³²S in the d5/2–s1/2–d3/2 shell model with a surface delta force, spin 0

³²S is modelled as eight protons and eight neutrons outside an inert ¹⁶O core, in the finite basis of the orbits 0d5/2, 1s1/2 and 0d3/2 at ε = 0, 0.9 and 5.1 MeV. They interact only through the surface delta force −4πA δ(Ω₁₂), with all radial integrals set to 1 and A = 0.7 MeV for pairs of isospin 0 and 1 MeV for isospin 1. Bound E, the lowest of the 1,161 levels with spin I = 0.

Bounds are rounded outwards (lower ones down, upper ones up). Gaps come from the printed numbers.

Diagonal elements of the interaction V, in MeV:
d5/2–d5/2, J = 0…5: −3.00, −1.14, −0.69, −0.64, −0.29, −1.00
d5/2–s1/2, J = 2, 3: −0.56, −1.40 (T = 0) and −1.20, 0 (T = 1)
d5/2–d3/2, J = 1…4: −2.52, −1.00, −0.52, −1.00 (T = 0) and 0, −0.34, 0, −1.14 (T = 1)
s1/2–s1/2, J = 0, 1: −1.00, −0.70
s1/2–d3/2, J = 1, 2: −1.40, −0.84 (T = 0) and 0, −0.80 (T = 1)
d3/2–d3/2, J = 0…3: −2.00, −0.84, −0.40, −0.84
Between J = 0 pairs in d5/2, s1/2, d3/2, V ≈ [−3.00, −1.73, −2.45; −1.73, −1.00, −1.41; −2.45, −1.41, −2.00].

Average over all determinants of protons (d5/2)⁶ (s1/2)², neutrons (d5/2)⁶ (s1/2)². Pair counts times means of the unrounded V, isospin 0 then 1, are 21·(−0.900) + 45·(−0.600) for d5/2–d5/2, 12·(−1.050) + 36·(−0.500) for d5/2–s1/2 and 3·(−0.700) + 3·(−1.000) for s1/2–s1/2. With Σε = 3.6, this centroid, taken without regard to spin, is −78.00.

H is the sum over 120 pairs of V + (ε₁ + ε₂)/15, whose lowest eigenvalues, with their (J, T), are at least −5.769 (0, 1), −3.962 (1, 0), −3.216 (2, 1), −2.314 (3, 0), −2.113 (2, 0) and −1.981 (1, 0). So E ≥ 120·(−5.769) ≥ −692.28. By Yang's bound one pair state holds at most 16·10/(2·24) = 10/3 pairs, so filling the multiplets gives E ≥ 10·(−5.769) + 10·(−3.962) + 50·(−3.216) + (70/3)·(−2.314) + (50/3)·(−2.113) + 10·(−1.981) ≥ −367.13.

Minimizing ⟨H⟩ over two-body density matrices that obey necessary conditions gives a lower bound. Coupled to good angular momentum, the matrix has 63 entries, with ⟨I²⟩ = 0. D, Q and G require ⟨O†O⟩ ≥ 0 for O = aa, a†a† and a†a, and T1 and T2 require ⟨O†O + OO†⟩ ≥ 0 for a†a†a† and a†a†a, in blocks labelled by the rank and isospin of O. Where a row's optimum clearly violates a block not yet imposed, one is named.
conditions | blocks, largest size | E ≥ | gap | violated eigenvalue | time
D | 10, 5 | −454.14 | 6546% | G(1, 0): −11 | 30 ms
DQ | 20, 5 | −146.41 | 1109% | G(1, 0): −2.1 | 50 ms
DG | 22, 8 | −89.07 | 96% | Q(2, 0): −0.15 | 0.1 s
DQG | 32, 8 | −88.14 | 79% | T2(3/2, 1/2): −0.14 | 0.1 s
+T1 | 45, 22 | −88.11 | 79% | T2(3/2, 1/2): −0.12 | 0.2 s
+T2 | 60, 66 | −84.69 | 18% | – | 1 s
From above, diagonalization (28,503 states, 4 s) gives −83.66. So −84.69 ≤ E ≤ −83.66 MeV, with the lower bound from the +T2 row, whose own certificate isn't printed. Gaps to that upper bound are shares of 5.66 MeV, the trial state's gain below the centroid.

In the trial state, the DQG certificate's squares make up its gap of 4.48 MeV (G 87%, Q 13%). Of its 12 G blocks, these matter most. Listed, from unrounded values, are the lowest eigenvalue at the DQ optimum, the MeV lost if the block is dropped, its squares' value in the trial state, and the main transitions in its leading square (where that is well determined).
block | eigenvalue | loss | value | transitions
(1, 0) | −2.06 | 9.8 | 0.36 | –
(0, 1) | −0.93 | 7.0 | 0.02 | 58% d5/2→d5/2, 26% d3/2→d3/2, 16% s1/2→s1/2
(1, 1) | −1.01 | 3.1 | 1.03 | 47% d3/2→d5/2, 22% d5/2→d5/2, 12% s1/2→s1/2
(3, 0) | −2.02 | 2.2 | 0.53 | 35% d5/2→d5/2, 26% s1/2→d5/2, 24% d5/2→s1/2
(2, 0) | −2.04 | 2.2 | 0.50 | 32% d3/2→d5/2, 26% d3/2→s1/2, 12% d5/2→s1/2
(2, 1) | −0.45 | 1.9 | 0.83 | 33% s1/2→d5/2, 27% d3/2→s1/2, 22% d3/2→d5/2
(4, 0) | −1.02 | 0.23 | 0.23 | 77% d3/2→d5/2, 23% d5/2→d3/2
(3, 1) | −0.45 | 0.073 | 0.37 | 34% s1/2→d5/2, 26% d5/2→d5/2, 22% d5/2→s1/2

The orbits' occupations (uncertified), and the number of pairs in the fullest J = 0 isotriplet:
optimum | d5/2 | s1/2 | d3/2 | pairs
DQ | 8.07 | 2.63 | 5.30 | 19.88
DQG | 9.85 | 3.14 | 3.01 | 4.12
+T1 | 9.85 | 3.13 | 3.02 | 4.15
+T2 | 10.56 | 3.24 | 2.19 | 3.43
diagonalization | 10.87 | 3.40 | 1.73 | 3.47

With ⟨H⟩ ≤ −83.66 added, the last rung proves that the lowest state has, on average, 9.53 to 11.47 nucleons in d5/2, 2.45 to 3.82 in s1/2 and 0.92 to 3.47 in d3/2. So d5/2 holds at least 0.53 fewer than the 12 of simple filling.